Which solvable potential comes closest to a sum of two powers?

In the continuum in three dimensions, H = −∇² + V(r) (ħ = 1, mass ½), with V(r) = r⁴ + √r. With n radial nodes, bound the levels (n = 1, ℓ = 2), (n = 2, ℓ = 1), (n = 0, ℓ = 6) and (n = 2, ℓ = 3) by pointwise comparison with solvable potentials. Errors, in brackets, are relative to the kinetic energy.

Bounds are rounded outwards (lower ones down, upper ones up). Errors and the gap come from the printed numbers.

Let U be V plus the centrifugal term. If U − W ≥ c everywhere, min–max puts each level above c plus W's level, and U − W ≤ c puts it below. Each c is proved in interval arithmetic, for rounded parameters. Only some of the forms tried are listed. On each side the last is the best, leaving aside any that barely improves on a simpler one. Errors are measured from the middle of the node count's interval.

For n = 1, ℓ = 2, U = r⁴ + √r + 6/r², and a validated node count gives 21.794 < E < 21.795, with a kinetic energy near 13.9.
- The oscillator form, W = s(s − 1)/r² + b²r², has the level b(4n + 2s + 1). With s = 3 and b = 2.25: W = 6/r² + 5.0625r² and U − W ≥ −5.15, tightest at r ≈ 1.6. Adding 2.25·11 ≈ 24.75 gives E ≥ 19.6 (16%).
- The Morse form, W = α²b²(e^(−2α(r − s)) − 2e^(−α(r − s))), has the level −α²(b − n − ½)² if b > n + ½, on the whole line, which only lowers it. With α = 0.35, s = 1.19 and b = 40.5: W = 200.930625[e^(−0.7(r − 1.19)) − 2e^(−0.35(r − 1.19))] and U − W ≥ 207.194, tightest at r ≈ 0.73 and 1.8. Adding −(0.35·39)² ≈ −186.323 gives E ≥ 20.87 (6.7%).
- From below, the search found no gain from moving s away from 3 in the oscillator form.
- The trigonometric Rosen–Morse form, W = s(s − 1)α²/sin²(αr) − bα cot(αr), has the level −b²/(2n + 2s)² + α²(n + s)² inside a wall at π/α. With α = 1.1, s = 3.47 and b = 5.89: W = 10.370789/sin²(1.1r) − 6.479 cot(1.1r) and U − W ≤ −1.38, tightest at r ≈ 0.74 and 1.9. Adding 4.917² − (5.89/8.94)² ≈ 23.743 gives E ≤ 22.37 (4.1%).
The gap is 11%. This is how far the two best curves lie from U:
r | 0.51 | 0.75 | 1.5 | 1.9 | 2.2
probability inside r | 2% | 15% | 47% | 82% | 97%
Morse, below | 3.08 | 0.02 | 0.57 | 0.08 | 2.07
trigonometric Rosen–Morse, above | 1.10 | 0.01 | 0.62 | 0.01 | 3.60

For n = 2, ℓ = 1, U = r⁴ + √r + 2/r², and a validated node count gives 27.48 < E < 27.49, with a kinetic energy near 17.7.
- Oscillator, with s = 2 and b = 2.36: W = 2/r² + 5.5696r² and U − W ≥ −6.47, tightest at r ≈ 1.7. Adding 2.36·13 ≈ 30.68 gives E ≥ 24.2 (19%).
- Morse, with α = 0.41, s = 1.01 and b = 31.1: W = 162.588001[e^(−0.82(r − 1.01)) − 2e^(−0.41(r − 1.01))] and U − W ≥ 162.33, tightest at r ≈ 0.45 and 1.9. Adding −(0.41·28.6)² ≈ −137.50 gives E ≥ 24.8 (15%).
- Trigonometric Rosen–Morse, with α = 1.1, s = 2.74 and b = 8.14: W = 5.768796/sin²(1.1r) − 8.954 cot(1.1r) and U − W ≤ 2.67, tightest at r ≈ 0.61 and 2.1. Adding 5.214² − (8.14/9.48)² ≈ 26.45 gives E ≤ 29.2 (9.7%).

For n = 0, ℓ = 6, U = r⁴ + √r + 42/r², and a validated node count gives 30.110 < E < 30.111, with a kinetic energy near 19.3.
- Oscillator, with s = 7 and b = 2.47: W = 42/r² + 6.1009r² and U − W ≥ −7.99, tightest at r ≈ 1.7. Adding 2.47·15 ≈ 37.05 gives E ≥ 29.0 (5.8%).
- Morse, with α = 0.23, s = 1.65 and b = 111: W = 651.7809[e^(−0.46(r − 1.65)) − 2e^(−0.23(r − 1.65))] and U − W ≥ 675.784, tightest at r ≈ 1.9. Adding −(0.23·110.5)² ≈ −645.922 gives E ≥ 29.86 (1.3%).
- Trigonometric Rosen–Morse, with α = 0.85, s = 8.16 and b = 16.7: W = 42.212496/sin²(0.85r) − 14.195 cot(0.85r) and U − W ≤ −16.84, tightest at r ≈ 1.4. Adding 6.936² − (16.7/16.32)² ≈ 47.061 gives E ≤ 30.23 (0.62%).

For n = 2, ℓ = 3, U = r⁴ + √r + 12/r², and a validated node count gives 38.264 < E < 38.265, with a kinetic energy near 24.8.
- Oscillator, with s = 4 and b = 2.59: W = 12/r² + 6.7081r² and U − W ≥ −9.9, tightest at r ≈ 1.8. Adding 2.59·17 ≈ 44.03 gives E ≥ 34.1 (17%).
- Morse, with α = 0.28, s = 1.35 and b = 74: W = 429.3184[e^(−0.56(r − 1.35)) − 2e^(−0.28(r − 1.35))] and U − W ≥ 437.43, tightest at r ≈ 0.77 and 2.2. Adding −(0.28·71.5)² ≈ −400.80 gives E ≥ 36.6 (6.7%).
- Trigonometric Rosen–Morse, with α = 0.95, s = 4.86 and b = 13.3: W = 16.930539/sin²(0.95r) − 12.635 cot(0.95r) and U − W ≤ −2.286, tightest at r ≈ 0.85 and 2.2. Adding 6.517² − (13.3/13.72)² ≈ 41.532 gives E ≤ 39.25 (4.0%).

By these comparisons, the step from (n = 1, ℓ = 2) up to (n = 2, ℓ = 1) is between 2.4 and 8.4, which proves their order.